Is there a gap in a qubit chain with the moves 0011 ↔ 1100, 0100 ↔ 1000 and 0101 ↔ 1001?

Each site of an infinite chain has the states |0⟩, |1⟩, and H = Σhᵢ, where hᵢ acts on 4 consecutive sites as P₁ + P₂ + P₃ + P₄, with orthogonal projectors on
P₁: 3|0011⟩ − |1100⟩
P₂: |0100⟩ − 2|1000⟩
P₃: 2|0101⟩ − |1001⟩
P₄: |1010⟩
Bound Δ, the infimum of the positive spectrum over all finite defects and domain walls between zero-energy states.

All bounds are rounded outwards (lower ones down, upper ones up). The percentage width comes from the printed bounds, as does the percentage after “at least”, which is rounded down.

The moves conserve the count N(1). Up to period 3, the repeating patterns on which no term acts are 0, 1 and 011.

Upper bounds. H maps a finite defect in such patterns only to other shapes and positions of it, and any positive level among these is at least Δ (z is the Bloch phase per step, tried at ±1). A search of hundreds of defects for low levels gave these examples:
- …111 00 111… and …111 010 111… form a closed class, which travels in steps of 2. On it 10H = [[12−3z−3z⁻¹,−4], [−4,18]]. At z = 1 the lowest level is (6 − √13)/5 ≤ 0.4789.
- …000 1 000… only hops, in steps of 1. On it 5H = 5 − 2z − 2z⁻¹. At z = 1 this is 1/5.

On 5 sites, h₁+h₂ splits the strings on which it acts into connected classes. Those with the lowest nonzero levels are:
00100 01000 10000: [[1,−2,0], [−2,5,−2], [0,−2,4]]/5, eigenvalues 0, 3/5, 7/5
00110 10100 11000: [[9,0,−3], [0,12,−4], [−3,−4,9]]/10, characteristic polynomial (x − 1)(25x² − 50x + 18), eigenvalues (5 − √7)/5, 1, (5 + √7)/5
00111 10101 11001: [[9,0,−3], [0,18,−4], [−3,−4,3]]/10, characteristic polynomial (x − 1)(50x² − 100x + 9), eigenvalues (10 − √82)/10, 1, (10 + √82)/10
01010 10010: [[9,−2], [−2,1]]/5, characteristic polynomial 5x² − 10x + 1, eigenvalues (5 − 2√5)/5, (5 + 2√5)/5
01011 10011 11100: [[8,−4,0], [−4,11,−3], [0,−3,1]]/10, characteristic polynomial x(50x² − 100x + 41), eigenvalues 0, (10 − 3√2)/10, (10 + 3√2)/10

On 7 sites, h₁+h₂+h₃+h₄ has these lowest classes:
0001010 0010010 0100010 1000010: [[9,−2,0,0], [−2,2,−2,0], [0,−2,5,−2], [0,0,−2,4]]/5, characteristic polynomial 125x⁴ − 500x³ + 625x² − 250x + 16, eigenvalues 0.0784, 0.612, 1.39, 1.92
the 10 strings connected to 0001111: eigenvalues 0.0118, 0.0366, 0.0608, 0.712, …
the 13 strings connected to 0010111: eigenvalues 0.0963, 0.190, 0.389, 0.559, …
0011111 1010111 1100111 1110101 1111001: [[9,0,−3,0,0], [0,18,−4,0,0], [−3,−4,12,0,−3], [0,0,0,18,−4], [0,0,−3,−4,3]]/10, characteristic polynomial 2500x⁵ − 15000x⁴ + 32725x³ − 30990x² + 11521x − 900, eigenvalues 0.104, 0.718, 1.25, 1.90, …
0101110 1001110 1101010 1110010: [[8,−4,0,0], [−4,11,0,−3], [0,0,28,−4], [0,−3,−4,3]]/10, characteristic polynomial 125x⁴ − 625x³ + 900x² − 400x + 36, eigenvalues 0.120, 0.589, 1.43, 2.86
0101111 1001111 1101011 1110011 1111100: [[8,−4,0,0,0], [−4,11,0,−3,0], [0,0,18,−4,0], [0,−3,−4,12,−3], [0,0,0,−3,1]]/10, characteristic polynomial (x − 1)(2500x⁴ − 10000x³ + 11825x² − 3740x + 36), eigenvalues 0.00994, 0.484, 1, 1.47, …

Lower bounds. Let εₘ be the least nonzero level of m consecutive terms with open ends. Terms more than 3 apart commute, so their products are ≥ 0, and ‖h‖ ≤ 1. Squaring the block and adding its translates, as Knabe did, then gives Δ ≥ (mεₘ − 3²)/(m − 3), which no length below makes positive. More flexibly, a semidefinite program makes Σᵢⱼhᵢhⱼ/(m − |i − j|) − γΣhᵢ/m + Y⊗1 − 1⊗Y ≥ 0 on the block, where Y acts on the excited states of m − 1 terms, within each class of strings that they connect. Over all translates Y cancels and only distant products are missing, so H² ≥ γH and Δ ≥ γ.
m | largest matrix | εₘ ≥ | in the class of | unknowns in Y | γ | seconds
4 | 17 | 0.00993 | 0101111 | 130 | fails (≈ −0.18) | 0.08
5 | 33 | 0.0103 | 00101111 | 559 | 0.199999 | 0.3
6 | 62 | 0.0108 | 010111111 | – | not run | 0.03
7 | 120 | 0.0108 | 0010111111 | – | not run | 0.08
8 | 228 | 0.0109 | 01011111111 | – | not run | 0.2

What mattered at m = 5. Each version of that inequality is limited by a worst block state (uncertified), whose products at distance 0, 1, … add up to about the best γ, in units of its energy. With Y = 0 it has <1, 48, 1, ≈0, 51% of its energy on successive terms, whereas Y forces equal shares.
version | % of its energy in the leading parts of h | products by distance | γ
Y = 0 | P₁: 51, P₄: 47, P₃: 1, P₂: 1 | 1.000, 0.039, −0.087, −2.308, ≈0 | none
no products beyond distance 3 | P₂: 100 | 1.000, −0.800, ≈0, ≈0 | 0.199999
full | P₂: 100 | 1.000, −0.800, ≈0, ≈0, ≈0 | 0.199999

So 0.199999 ≤ Δ ≤ 1/5, a width of under 0.001% of the upper bound. The level ε₈ ≤ 0.0110, with ≈0, <1, <1, 3, 4, 38, 45, 10% of its energy on successive terms, lies at least 94% below Δ: the ends put it inside the bulk gap.